How low can the lattice energy of rigid-ion ZnBeF₄ be, over all crystal structures?

Ions are modelled as classical hard spheres with central point charges: Zn²⁺ of radius 0.6 Å, Be²⁺ of radius 0.35 Å and F⁻ of radius 1.35 Å. Two ions that don't overlap have the energy Z_i Z_j/r, with r in Å, so the unit is e²/(4πε₀ Å), about 14.4 eV. The radii only define a model, which needn't reproduce a real compound. Bound E₀, the infimum of the Ewald energy per formula unit over all periodic arrangements with the composition ZnBeF₄, at any density and with any cell.

Bounds are rounded outwards (lower ones down, upper ones up), and the separate crystals' energies up. Gaps come from the printed bounds, as does the final percentage saved, which is rounded up.

Onsager spreads each charge over its ion's surface. By Newton's theorem no pair energy changes, and the total with the self-energies Z²/(2R) is a nonnegative field energy. So E₀ ≥ −(4/0.6 + 4/0.35 + 4/1.35)/2 ≈ −(6.6667 + 11.4286 + 2.963)/2 ≥ −10.53. Shells of like sign may overlap, since that only lowers their repulsion. So the cations' shells can grow by δ if the anions' shrink by δ. The best δ solves 4/(0.6 + δ)² + 4/(0.35 + δ)² = 4/(1.35 − δ)², and δ = 0.6 gives E₀ ≥ −(4/1.2 + 4/0.95 + 4/0.75)/2 ≈ −(3.3333 + 4.2105 + 5.3333)/2 ≥ −6.44.

The contact distances are Zn–Zn 1.2, Zn–Be 0.95, Zn–F 1.95, Be–Be 0.7, Be–F 1.7, F–F 2.7, and the radius ratios are 0.44 and 0.26. Each structure type (or its antitype) below has its free parameters tuned within a range and is shrunk until ions touch. Only the nearest shells are listed.
type | F around Zn | F around Be | touching, to 0.5% | volume (Å³) | E, at most
zircon (c/a = 0.98) | 4 at 1.96, 4 at 2.51 | 4 at 1.70, 4 at 3.21 | Zn–F, Be–F, F–F | 65.7 | −4.953
TlAlF₄ (c/a = 1.71) | 8 at 3.02, 8 at 3.78 | 6 at 1.91, 16 at 4.27 | F–F | 95.1 | −4.138
The first is I4₁/amd (origin choice 1) with a = 6.460 and c/a = 0.975, Zn at (0, 0, 0), Be at (0, 0, 1/2), F at (0, 0.209, 0.336). Separate crystals, ZnF₂ (rutile type, −2.444) + BeF₂ (ideal cristobalite type, −2.619), give −5.063, which is lower.
The zircon type lies 1.487 above the better smearing bound. No shells overlap in it, so all of that is field energy.

More generally, replace each pair energy by a smooth h_ij(r) that is no larger beyond contact. If the matrix of Fourier transforms ĥ_ij(k) is positive semidefinite, the sum of h over all pairs and self-pairs is a sum of squares over k, so E₀ ≥ −[h_ZnZn(0) + h_BeBe(0) + 4h_FF(0)]/2. A semidefinite program takes h_ij as a Gaussian-smoothed pair energy plus a polynomial in r² times a Gaussian, and interval arithmetic verifies it. Its dual is the relaxed optimum, a set of neighbour shells (uncertified, and counted only above 0.02 neighbours) that no crystal need have. Gaps are relative to the best lattice energy found.
method | F touching Zn | F touching Be | h_ZnZn(0), h_BeBe(0), h_FF(0) | lower bound | gap | seconds (per Gaussian width)
ionic radii | – | – | 6.667, 11.429, 0.741 | −10.53 | 108% | –
shifted radii | – | – | 3.333, 4.211, 1.333 | −6.44 | 27% | –
degree 3 | 6.03 | 6.17 | 2.4982, 2.9612, 1.3462 | −5.423 | 7.1% | 1.8
degree 7 | 5.48 | 5.67 | 2.4830, 2.9333, 1.2852 | −5.279 | 4.3% | 3.1
degree 15 | 5.46 | 5.59 | 2.48676, 2.93976, 1.27687 | −5.267 | 4.0% | 5.4
degree 23 | 5.46 | 5.59 | 2.4870, 2.9402, 1.2765 | −5.267 | 4.0% | 7.3
So −5.267 ≤ E₀ ≤ −5.063.

nearest shells | relaxed optimum | zircon type
Zn around Zn | 5.85 at 3.59, 3.46 at 4.37 | 4 at 3.59, 8 at 5.55
Be around Zn | 4.04 at 3.36, 3.99 at 5.41 | 2 at 3.15, 4 at 3.59
F around Zn | 5.46 at 1.95, 18.1 at 3.76 | 4 at 1.96, 4 at 2.51
Be around Be | 6.29 at 3.13, 4.42 at 3.81 | 4 at 3.59, 8 at 5.55
F around Be | 5.59 at 1.70, 22 at 3.51 | 4 at 1.70, 4 at 3.21
F around F | 12.4 at 2.70, 12.3 at 4.10 | 2 at 2.70–2.71, 6 at 2.80–2.81
Without the hard cores between like charges, the bound falls to −5.765, and the optimum has F–F pairs at 1.98.

So forming ZnBeF₄ from the separate crystals above can save at most 4.1% of their lattice energy.